Making a bootstrap see the offset charge of a loop of four Josephson junctions

Superconducting islands 1, 2 and 3 and the ground, 0, are joined by the junctions 1–2 (area 0.75), 1–3, 2–0 (area 2) and 3–0 (area 0.5). A junction of the default area, 1, has capacitance C and Josephson energy 1, in units of e²/2C. A further capacitance C joins 1–2. H = 4(n − g)ᵀc⁻¹(n − g) + V, where c is the capacitance matrix in units of C, nⱼ = −i ∂/∂φⱼ counts Cooper pairs, with no cut-off, the offset charges are g = (0.25, 0.5, 0.75), and
  V = −2 cos φ₂ − 0.5 cos φ₃ − cos(φ₁ − φ₃) − 0.75 cos(φ₁ − φ₂).
Bound the ground energy E₀.

Bounds, including those on the charging energy, ε and the shift, are rounded outwards (lower ones down, upper ones up). Gaps and percentages come from the printed numbers.

Here c = [2.75, −1.75, −1; −1.75, 3.75, 0; −1, 0, 1.5], so the charging energy at g = 0 is (180n₁² + 168n₁n₂ + 240n₁n₃ + 100n₂² + 112n₂n₃ + 232n₃²)/57. With the offsets it is (720n₁² + 672n₁n₂ + 960n₁n₃ + 400n₂² + 448n₂n₃ + 928n₃² − 1416n₁ − 904n₂ − 1856n₃ + 1099)/228. With uⱼ = exp(iφⱼ), n − g has the same commutators as n, so squares alone can't prove more than the ground energy at g = 0. But charges are integers, which makes each of these products P nonnegative:
  n₁(n₁ − 1), n₂(n₂ − 1), n₃(n₃ − 1), (n₁ + n₂)(n₁ + n₂ − 1), (n₁ + n₃ − 1)(n₁ + n₃ − 2), (n₂ + n₃ − 1)(n₂ + n₃ − 2), (n₁ − n₃)(n₁ − n₃ + 1), (n₁ − n₂)(n₁ − n₂ + 1), (n₂ − n₃)(n₂ − n₃ + 1), (n₁ + n₂ + n₃ − 1)(n₁ + n₂ + n₃ − 2)

Subtracting
  0.7n₃(n₃ − 1) + 0.1(n₁ + n₂ + n₃ − 1)(n₁ + n₂ + n₃ − 2)
leaves the charging energy (3486n₁² + 3132n₁n₂ + 4572n₁n₃ + 1886n₂² + 2012n₂n₃ + 3728n₃² − 6738n₁ − 4178n₂ − 8140n₃ + 5267)/1140, which is at least 0.1405 for all real n. Its offset can only raise the energy, so E₀ ≥ 0.1405 + min ε, where ε is the local energy of any exp F under (1743n₁² + 1566n₁n₂ + 2286n₁n₃ + 943n₂² + 1006n₂n₃ + 1864n₃²)/570 + V. Take
  F = 0.58 cos φ₂ + 0.14 cos φ₃ + 0.31 cos(φ₁ − φ₃) + 0.26 cos(φ₁ − φ₂)
  ∂₁F = −0.31 sin(φ₁ − φ₃) − 0.26 sin(φ₁ − φ₂)
  ∂₂F = −0.58 sin φ₂ + 0.26 sin(φ₁ − φ₂)
  ∂₃F = −0.14 sin φ₃ + 0.31 sin(φ₁ − φ₃)
  ε = (−5564197 − 1108388 cos φ₁ − 11861200 cos φ₂ − 480800 cos φ₃ − 3209800 cos(φ₁ − φ₃) − 2726000 cos(φ₁ − φ₂) + 3172252 cos 2φ₂ + 816872 cos(φ₂ + φ₃) − 1332712 cos(φ₂ − φ₃) + 365344 cos 2φ₃ + 1006880 cos(φ₁ + φ₂ − φ₃) + 625828 cos(φ₁ − 2φ₃) + 465920 cos(φ₁ − φ₂ + φ₃) − 1472800 cos(φ₁ − φ₂ − φ₃) + 482560 cos(φ₁ − 2φ₂) + 1269481 cos(2φ₁ − 2φ₃) + 515840 cos(2φ₁ − φ₂ − φ₃) + 757120 cos(2φ₁ − 2φ₂))/11400000
A sum of squares proves ε ≥ −1.79, so E₀ ≥ −1.6495. On the charge states (0, 0, 1), (0, 1, 1), (0, 2, 1), (1, 0, 0), (1, 0, 1), (1, 1, 0),
  H = [0.75, −1, 0, −0.5, 0, 0; −1, 115/228, −1, 0, −0.375, −0.5; 0, −1, 859/228, 0, 0, 0; −0.5, 0, 0, 403/228, −0.25, −1; 0, −0.375, 0, −0.25, 145/76, 0; 0, −0.5, 0, −1, 0, 571/228],
and the vector (0.79, 1, 0.22, 0.28, 0.17, 0.24) gives E₀ ≤ −0.69.

Level L imposes ⟨O†O⟩ ≥ 0 on products of up to L of V's exponentials, or up to L − 1 and one charge, and ⟨O†PO⟩ ≥ 0 on products of up to L − 1. The duals are checked exactly. The gap is the distance to the best upper bound, relative to the shift E₀(g) − E₀(0) ≈ 0.153.

L | free moments | lower bound without P | with P | gap | seconds
1 | 38 | −1.62 | −1.57 | 3.5 | 0.05
2 | 340 | −1.2282 | −1.0801 | 0.26 | 8

A trial state with all |nⱼ| ≤ 9 gives E₀ ≤ −1.041. At g = 0, the last bound without P and a similar trial state put E₀(0) in [−1.2282, −1.1947], so the shift lies in [0.1146, 0.1872]. At level 2 the heaviest term with P is about 0.92 O†PO, with P = n₃(n₃ − 1) and O ≈ 1 − 0.1u₂ + 0.2u₂⁻¹ − 0.1u₁u₃⁻¹ − 0.2u₁u₂⁻¹ + 0.1u₁⁻¹u₂ − 0.1u₁⁻¹u₃, rounded to tenths and without any smaller terms.

kept at level 2 (selected cases) | lower bound | part of the full gain
no P | −1.2282 | 0%
only ⟨P⟩ ≥ 0 | −1.1827 | 30.7%
only single islands' P | −1.1011 | 85.8%
only P = n₁(n₁ − 1) | −1.1804 | 32.3%
only P = n₂(n₂ − 1) | −1.2106 | 11.9%
only P = n₃(n₃ − 1) | −1.1198 | 73.2%
only P = (n₁ + n₂)(n₁ + n₂ − 1) | −1.2205 | 5.2%
only P = (n₁ + n₃ − 1)(n₁ + n₃ − 2) | −1.2282 | 0%
only P = (n₂ + n₃ − 1)(n₂ + n₃ − 2) | −1.2270 | 0.8%
only P = (n₁ + n₂ + n₃ − 1)(n₁ + n₂ + n₃ − 2) | −1.1891 | 26.4%
everything | −1.0801 | 100%

The last optimum without P has ⟨n⟩ = g, and its least ⟨P⟩ is ⟨n₃(n₃ − 1)⟩ = −0.11, which no integer charge allows.

As the first offset varies, with the products P shifted to follow it:

g₁ | E₀, from level 2 and a trial state
0 | [−1.061, −1.015]
0.2 | [−1.082, −1.045]
0.4 | [−1.053, −1.005]
0.6 | [−0.981, −0.932]
0.8 | [−0.992, −0.941]